Moment bounds for two spin-3/2 ions joined by a ligand at 120°

The cluster has eight orbitals and 10 electrons, with model parameters in eV:
- ions A and B: orbitals d₁, d₂ and d₃ at ε = −10; U = 6, J = 1
- ligand L: orbitals x and y at ε = −6; U = 4, J = 1.2
Each atom has Σ εᵢnᵢ + U Σ nᵢ↑nᵢ↓, plus Kanamori's (U − 5J/2)nᵢnⱼ − 2J Sᵢ·Sⱼ + J(c†ᵢ↑c†ᵢ↓cⱼ↓cⱼ↑ + h.c.) for each pair of its orbitals. The hopping −t Σσ (c†ᵢσ cⱼσ + h.c.) has t = 0.52 for A(d₁)–L(x); t = −0.52 for B(d₁)–L(x); t = 0.3 for A(d₁)–L(y) and B(d₁)–L(y).

E(S) is this finite model's lowest energy with total spin S, measured from −54 eV, the rounded minimum without hopping. Do high-degree operators on single atoms or bilinears between atoms give the better lower bound?

Bounds are rounded outwards (lower ones down, upper ones up). Gaps and percentages come from the printed numbers, and those marked ≤ are rounded up.

Writing n(s) for n electrons with spin s, the interacting atoms have these lowest energies at and near their fillings:
- A and B: 2(0) at −15; 2(1) at −17; 3(1/2) at −18; 3(3/2) at −21; 4(0) at −15; 4(1) at −17
- L: 2(0) at −9.2; 2(1) at −11.6; 3(1/2) at −12; 4(0) at −12

Without hopping, a lowest state has 3(3/2) on A, 4(0) on L and 3(3/2) on B, at −21 − 12 − 21. With it, numerical eigenvectors give E(0) ≤ −0.17635, E(1) ≤ −0.17617, E(2) ≤ −0.17582 and E(3) ≤ −0.1752. For certified lower bounds we minimize ⟨H⟩ over symmetric moments that make ⟨X†Y⟩ positive semidefinite for X and Y in one list for the whole cluster, in a state annihilated by Σnᵢ − 10, by the total Sᶻ − S and S⁺, and by operators that lead to an impossible sector. The list always has 1, c, c† and the bilinears within each atom.

One route adds the bilinears between atoms, which gives the D, Q and G conditions. The other makes each interacting atom's density matrix positive, and adds the spin-½ parts of its cubic operators c†cc and quintic ones c†c†ccc, with adjoints, in which just one orbital, a hopping one, appears an odd number of times. For example, with A's orbitals numbered in order, the commutator of c₁↑ with that atom's energy is −10c₁↑ + 6n₁↓c₁↑ + 3n₂↑c₁↑ + 4n₂↓c₁↑ − S⁻₂c₁↓ + c†₁↓c₂↓c₂↑ + 3n₃↑c₁↑ + 4n₃↓c₁↑ − S⁻₃c₁↓ + c†₁↓c₃↓c₃↑. Spin dressing adds Sᶻc↑ + S⁻c↓, with an ion's spin and another atom's hopping electron.

constraints | moments for each S | seconds | E(0) ≥ | E(1) ≥ | E(2) ≥ | gap/|E(0)|
atomic density matrices | 125, 249, 249 | 0.9 | −0.2647 | −0.2397 | −0.2085 | 50%
those + cubic | 245, 489, 489 | 2.0 | −0.1792 | −0.1789 | −0.1779 | 1.6%
those + cubic + quintic | 885, 1769, 1769 | 25 | −0.1789 | −0.1787 | −0.1776 | 1.4%
DQG | 159, 364, 364 | 1.3 | −0.17641 | −0.17623 | −0.17583 | 0.034%
DQG + atomic density matrices | 201, 447, 447 | 2.6 | −0.17640 | −0.17622 | −0.17583 | 0.028%
both routes | 921, 1887, 1887 | 28 | −0.17636 | −0.17622 | −0.17583 | ≤0.01%
both + spin dressing | 1124, 2343, 2343 | 50 | −0.17636 | −0.17619 | −0.17583 | ≤0.01%

For the singlet, which hopping takes down to −0.176 eV, DQG ends within 0.06 meV, while the atomic route leaves 2.55 meV. These are some uncertified optimal moments for S = 0, each rounded on its own, where a hop is Σσ (c†c + h.c.).

mean of | first row | with cubic | DQG | last row | trial state, symmetrized
electrons in A(d₁) | 1.000 | 1.008 | 1.021 | 1.021 | 1.021
electrons in A(d₂) | 1.016 | 1.007 | 1.000 | 1.000 | 1.000
electrons in L(x) | 1.937 | 1.967 | 1.968 | 1.968 | 1.968
electrons in L(y) | 1.999 | 1.989 | 1.990 | 1.990 | 1.990
electrons in B(d₁) | 1.000 | 1.008 | 1.021 | 1.021 | 1.021
electrons in B(d₂) | 1.016 | 1.007 | 1.000 | 1.000 | 1.000
spin squared on A | 3.695 | 3.711 | 3.713 | 3.713 | 3.713
spin squared on B | 3.695 | 3.711 | 3.713 | 3.713 | 3.713
hop A(d₁)–L(x) | 0.493 | 0.258 | 0.252 | 0.251 | 0.251
hop A(d₁)–L(y) | 0.009 | 0.146 | 0.140 | 0.140 | 0.140
hop L(x)–B(d₁) | −0.493 | −0.258 | −0.252 | −0.251 | −0.251
hop L(y)–B(d₁) | 0.009 | 0.146 | 0.140 | 0.140 | 0.140
spin product of A and B | −3.671 | −3.695 | −3.697 | −3.698 | −3.698

Scaling every hopping changes the comparison as follows.

S | factor | E(S) ≤ | with cubic | gap | DQG | gap
0 | 0.25 | −0.011246 | −0.011260 | ≤0.13% | −0.011248 | ≤0.02%
0 | 0.5 | −0.044799 | −0.04499 | 0.43% | −0.044805 | ≤0.02%
0 | 2 | −0.66711 | −0.7016 | 5.2% | −0.66789 | 0.12%
0 | 4 | −2.2909 | −2.557 | 12% | −2.3004 | 0.41%
1 | 0.25 | −0.011245 | −0.011259 | ≤0.13% | −0.011248 | ≤0.03%
1 | 0.5 | −0.044787 | −0.04497 | 0.41% | −0.044792 | ≤0.02%
1 | 2 | −0.66489 | −0.6980 | 5.0% | −0.66561 | 0.11%
1 | 4 | −2.2726 | −2.536 | 12% | −2.2813 | 0.38%
2 | 0.25 | −0.011244 | −0.011254 | 0.089% | −0.011245 | ≤0.01%
2 | 0.5 | −0.044764 | −0.04490 | 0.30% | −0.044765 | ≤0.01%
2 | 2 | −0.66043 | −0.6851 | 3.7% | −0.66045 | ≤0.01%
2 | 4 | −2.23406 | −2.432 | 8.9% | −2.23423 | ≤0.01%